The first electron miniband of an InAs/InP superlattice with four layers in 12 nm

At zero in-plane momentum, an electron's envelope u(z) has H = −(d/dz) p (d/dz) + V, with p = (38.1/m) meV nm² for a relative mass m. These model layers repeat without end:

layer | material | d (nm) | V (meV) | m
1 | InP | 1.5 | 600 | 0.08
2 | InAs | 5 | 0 | 0.023
3 | InP | 2.5 | 600 | 0.08
4 | InAs0.5P0.5 | 3 | 300 | 0.05

Enclose miniband 1 for all Bloch vectors, in meV.

All bounds are rounded outwards (lower ones down, upper ones up). Widths, gaps and percentages come from the printed bounds.

A free (Neumann) cut lets u jump, so it can only lower the levels. A hard (Dirichlet) one forces u = 0, and can only raise them. Neither leaves any dependence on the Bloch vector. Cutting all four interfaces leaves boxes with levels V + p(jπ/d)², from j = 0 if free and j = 1 if hard. Here p ≈ 476.3, 1657, 476.3, 762 and pπ²/d² ≈ 2089, 654, 752, 836. Rounded outwards, the free levels start 0, 300 and the hard ones 654, 1136.

Cutting through the middles of layers 1 and 3 leaves two wells.

between layers | lowest free levels ≥ | lowest hard levels ≤
1 and 3 | 119.3, 629.5 | 188.7, 929.2
3 and 1 | 401.6 | 550.6

Sorted, these put miniband 1 in [119.3, 188.7] and miniband 2 above 401.6, which proves a gap between them.

Each level is certified by a count. A layer's solution with end values u and w gives ⟨H − E⟩ = a(u² + w²) − 2buw, where q = √(|E − V|/p), a = pq cot qd and b = pq/sin qd (hyperbolic if E < V). Adding these forms gives an exact Schur complement, a cyclic matrix in which neighbouring interfaces couple by −b (the last by +b if u is antiperiodic). So the levels below E number Σ ⌊qd/π⌋, over layers with E > V, plus that matrix's negative pivots (Wittrick–Williams).

By Floquet theory the bottom of miniband 1 is the first periodic level. At E = 147.1, with p and q unrounded in the later columns:

layer | E − V | q | qd | a | b
1 | −452.9 | 0.9752 | 1.463 | 517.07 | 227.31
2 | 147.1 | 0.2980 | 1.490 | 39.99 | 495.25
3 | −452.9 | 0.9752 | 2.438 | 471.57 | 81.75
4 | −152.9 | 0.4479 | 1.344 | 391.17 | 191.07

From the interface before layer 1, the diagonal is 908.24, 557.06, 511.56, 862.74 and the corner entry −191.07. These rounded entries have pivots 908, 500, 21.2, 31.1, of the same signs as the exact ones, so the count is 0 + 0 = 0 and the bottom is above 147.1.

The top of miniband 1 is the first antiperiodic level. At E = 149.4:

layer | E − V | q | qd | a | b
1 | −450.6 | 0.9727 | 1.459 | 516.17 | 227.67
2 | 149.4 | 0.3003 | 1.502 | 34.49 | 498.67
3 | −450.6 | 0.9727 | 2.432 | 470.46 | 82.06
4 | −150.6 | 0.4446 | 1.334 | 389.31 | 191.85

From the interface before layer 1, the diagonal is 905.48, 550.66, 504.95, 859.77 and the corner entry 191.85. These rounded entries have pivots 905, 493, 0.97, −330, of the same signs as the exact ones, so the count is 0 + 1 = 1 and the top is below 149.4.

Bisecting on the same count gives the levels for each choice of cut:

cut at | bottom ≥ | top ≤ | excess over the last row's width | time
every interface | 0 | 654 | 3.0×10⁴% | –
every barrier | 119.3 | 188.7 | 3083% | 69 ms
middle of layer 1 only | 126.7 | 176.3 | 2175% | 27 ms on average
middle of layer 2 only | 146 | 450 | 1.4×10⁴% | –
middle of layer 3 only | 139.6 | 158.0 | 744% | –
middle of layer 4 only | 146.64 | 149.93 | 51% | –
no cut | 147.18 | 149.36 | – | 23 ms

The free cut in layer 1 loses about 20 at the bottom. Adding γu² just after it and subtracting γu² just before it changes nothing in the uncut crystal, but makes the bound 140.08 at γ = 210, 147.15 at γ = 420 and −821.54 at γ = 830 meV nm. These γ are chosen from the uncut crystal's edge state, as about half, once and twice its p(du/dz)/u ≈ 416 there.

With no cut, the bottom is also at most 147.19 and the top at least 149.35, so the width lies in [2.16, 2.18]. Miniband 2 starts in [451.23, 451.24], so the gap above lies in [301.87, 301.89].